Ising model on the checkerboard lattice, with J₁, J₂, Y and h

The infinite checkerboard lattice consists of the integer points (x, y) with x + y odd, with metric R² = x² + y². Only symmetries that also keep the grid of points with x and y both even count. Each site has a spin σ = ±1, and H = Σ J σᵢσⱼ + Σ Y σᵢσⱼσₖσₗ − Σ h σᵢ, counting each pair once, with couplings labelled by symmetry class. Y acts on every image of the square (1,0), (0,1), (2,1), (1,2) (1/2 per site).

class | R² | example | pairs per site
1 | 2 | (1,0) to (0,1) | 2
2 | 4 | (−1,0) to (1,0) | 1

Bound the ground-state energy per site, E₀, for (J₁, J₂, Y, h) = (3, 1, 1, 13), (6, 4, −1, 25), (−10, 10, 4, 3), (3, 2, −1, 1) and (6, −2, 2, 21).

With spatial averages M = ⟨σ⟩, C = ⟨σᵢσⱼ⟩ and U = ⟨σᵢσⱼσₖσₗ⟩, the energy per site is E = 2J₁C₁ + J₂C₂ + (1/2)YU − hM. An inequality that holds in every state of a small cluster can be averaged over all the cluster's symmetry images. That makes it a linear constraint on these moments in any configuration, periodic or not. Below, a, b, c, … are the values on a cluster's sites, in order, and brackets give the classes of their pairs. Each step adds a constraint that the last optimum violates, and minimizes E again. The steps were picked from a wider search, with the final certificate known.

For (3, 1, 1, 13), E = −13M + 6C₁ + C₂ + (1/2)U. Term by term, E ≥ −41/2 at the moments (M, C₁, C₂, U) = (1, −1, −1, −1).
On the pair a (1,0), b (0,1) [in class 1], L₁ = ⟨(1−a)(1−b)⟩ = 1 − 2M + C₁ ≥ 0. It was −2 at the last optimum; now linear programming gives E ≥ −17/2 at (1, 1, −1, −1).
On (−1,0), (1,0) [in class 2], L₂ = ⟨(1−a)(1−b)⟩ = 1 − 2M + C₂ ≥ 0. It was −2; now E ≥ −15/2 at (0, −1, −1, −1).
On the right triangle a (−1,0), b (1,0), c (0,1) [ac, bc in class 1; ab in 2], ⟨(a+b+c)²⟩ = 3 + 4C₁ + 2C₂ ≥ 1, as the sum is odd, so L₃ = 1 + 2C₁ + C₂ ≥ 0. It was −2; now E ≥ −43/6 at (1/3, −1/3, −1/3, −1).
On the square a (0,−1), b (−1,0), c (1,0), d (0,1) [ab, ac, bd, cd in 1; ad, bc in 2], ⟨(a+b+c+d−1)²⟩ = 5 − 8M + 8C₁ + 4C₂ ≥ 1, so L₄ = 1 − 2M + 2C₁ + C₂ ≥ 0. It was −2/3; now E ≥ −7 at (1/2, 0, 0, −1).
The certificate is E + 7 = (11/2)L₁ + (3/4)L₂ + (1/4)L₄ + (1/2)(1 + U), in which no term is negative. From above, a search of periodic cells suggests σ = −1 only at (1,0), with periods (2,2), (2,−2) (4-site √2×√2 cell). Per cell 4 of 8 and 2 of 4 pairs are antiparallel, which matches the optimum, so E₀ = −7.
Relative to the ordering energy (a uniformly random configuration’s energy minus this one’s), 7, the gap went 193%, 21%, 7.1%, 2.4%, 0, and dropping one constraint reopens it to 79% (L₁), 21% (L₂) or 2.4% (L₄). For general couplings the multipliers are (h − 2J₂)/2 on L₁, (2J₂ + h − 4J₁)/4 on L₂, (4J₁ + 2J₂ − h)/4 on L₄ and Y/2 on (1 + U). Varying h alone, the proof holds for 10 ≤ h ≤ 14.

For (6, 4, −1, 25), E = −25M + 12C₁ + 4C₂ − (1/2)U. With L₁ to L₄, E ≥ −13 at (1/2, 0, 0, 1).
The certificate is E + 13 = (17/2)L₁ + (9/4)L₂ + (7/4)L₄ + (1/2)(1 − U). Take σ = −1 only where y ≡ 1 mod 4 (4-site cell). Per cell 4 of 8 and 2 of 4 pairs are antiparallel, which matches the optimum, so E₀ = −13.
Relative to the ordering energy, 13, dropping one constraint reopens the gap to 65% (L₁), 35% (L₂) or 9.0% (L₄). For general couplings the multipliers are (h − 2J₂)/2 on L₁, (2J₂ + h − 4J₁)/4 on L₂, (4J₁ + 2J₂ − h)/4 on L₄ and −Y/2 on (1 − U). Varying h alone, the proof holds for 16 ≤ h ≤ 32. Below 16 the structure is beaten by σ = −1 only where x ≡ 0 mod 2 (2-site cell), with moments (0, −1, 1, 1). Above 32 it is beaten by σ = +1 everywhere, with moments (1, 1, 1, 1).

For (−10, 10, 4, 3), E = −3M − 20C₁ + 10C₂ + 2U. With L₁ to L₄, E ≥ −32 at (0, 1, −1, −1).
On the sites of L₃, (a+b−c)² ≥ 1 gives L₅ = 1 − 2C₁ + C₂ ≥ 0. It was −2; now E ≥ −15 at (1, 1, 1, −1).
On the square a (1,0), b (0,1), c (2,1), d (1,2), add these lines, whose means follow the arrows:
  −(ab + ac + bd + cd) → −4C₁
  2abcd → 2U
Over 2⁴ states the least sum is −2, so L₆ = 1 − 2C₁ + U ≥ 0. It was −2; now E ≥ −12 at (0, 0, −1, −1).
The certificate is E + 12 = (3/2)L₂ + (17/2)L₅ + (3/2)L₆ + (1/2)(1 + U). Take σ = −1 only at (1,0), (0,1), (2,1), (3,2), with periods (4,0), (0,4) (8-site 2×2 cell). Per cell 8 of 16 and 8 of 8 pairs are antiparallel, which matches the optimum, so E₀ = −12.
Relative to the ordering energy, 12, the gap went 167%, 25%, 0, and dropping one constraint reopens it to 5.6% (L₂), 133% (L₅) or 25% (L₆). The simpler choice of σ = +1 everywhere has moments (1, 1, 1, 1), so the certificate's nonzero term is 1 + U = 2, and it lies (1/2)·2 = 1 above the lower bound.

For (3, 2, −1, 1), E = −M + 6C₁ + 2C₂ − (1/2)U. With L₁ to L₆, E ≥ −9/2 at (0, −1, 1, 1).
The certificate is E + 9/2 = (3/2)L₃ + (1/2)L₄ + 2(1 + C₁) + (1/2)(1 − U). Take σ = −1 only where x ≡ 0 mod 2 (2-site cell). Per cell 4 of 4 and 0 of 2 pairs are antiparallel, which matches the optimum, so E₀ = −9/2.
Relative to the ordering energy, 9/2, dropping one constraint reopens the gap to 67% (L₃). Dropping just L₄ costs nothing. As C₂ = 1 + L₃ − 2(1 + C₁), and C₂ ≤ 1 always, any configuration within ε of E₀ has 1 − ε ≤ C₂ ≤ 1.

For (6, −2, 2, 21), E = −21M + 12C₁ − 2C₂ + U. With L₁ to L₆, E ≥ −15 at (0, −1, 1, −1).
On the sites of L₆, add:
  ab + ac + bd + cd → 4C₁
  2abcd → 2U
Over 2⁴ states the least sum is −2, so L₇ = 1 + 2C₁ + U ≥ 0. It was −2; now E ≥ −27/2 at (1/2, 0, 1, −1).
The certificate is E + 27/2 = (21/2)L₁ + (3/4)L₇ + 2(1 − C₂) + (1/4)(1 + U). Take σ = −1 only where y ≡ 0 mod 4 (4-site cell). Per cell 4 of 8 and 0 of 4 pairs are antiparallel, which matches the optimum, so E₀ = −27/2.
Relative to the ordering energy, 27/2, the gap went 11%, 0, and dropping one constraint reopens it to 78% (L₁) or 11% (L₇). As C₁ = (1/2)L₇ − (1/2)(1 + U), any configuration within ε of E₀ has −2ε ≤ C₁ ≤ (2/3)ε.

The searches whose results were kept took 0.2 s.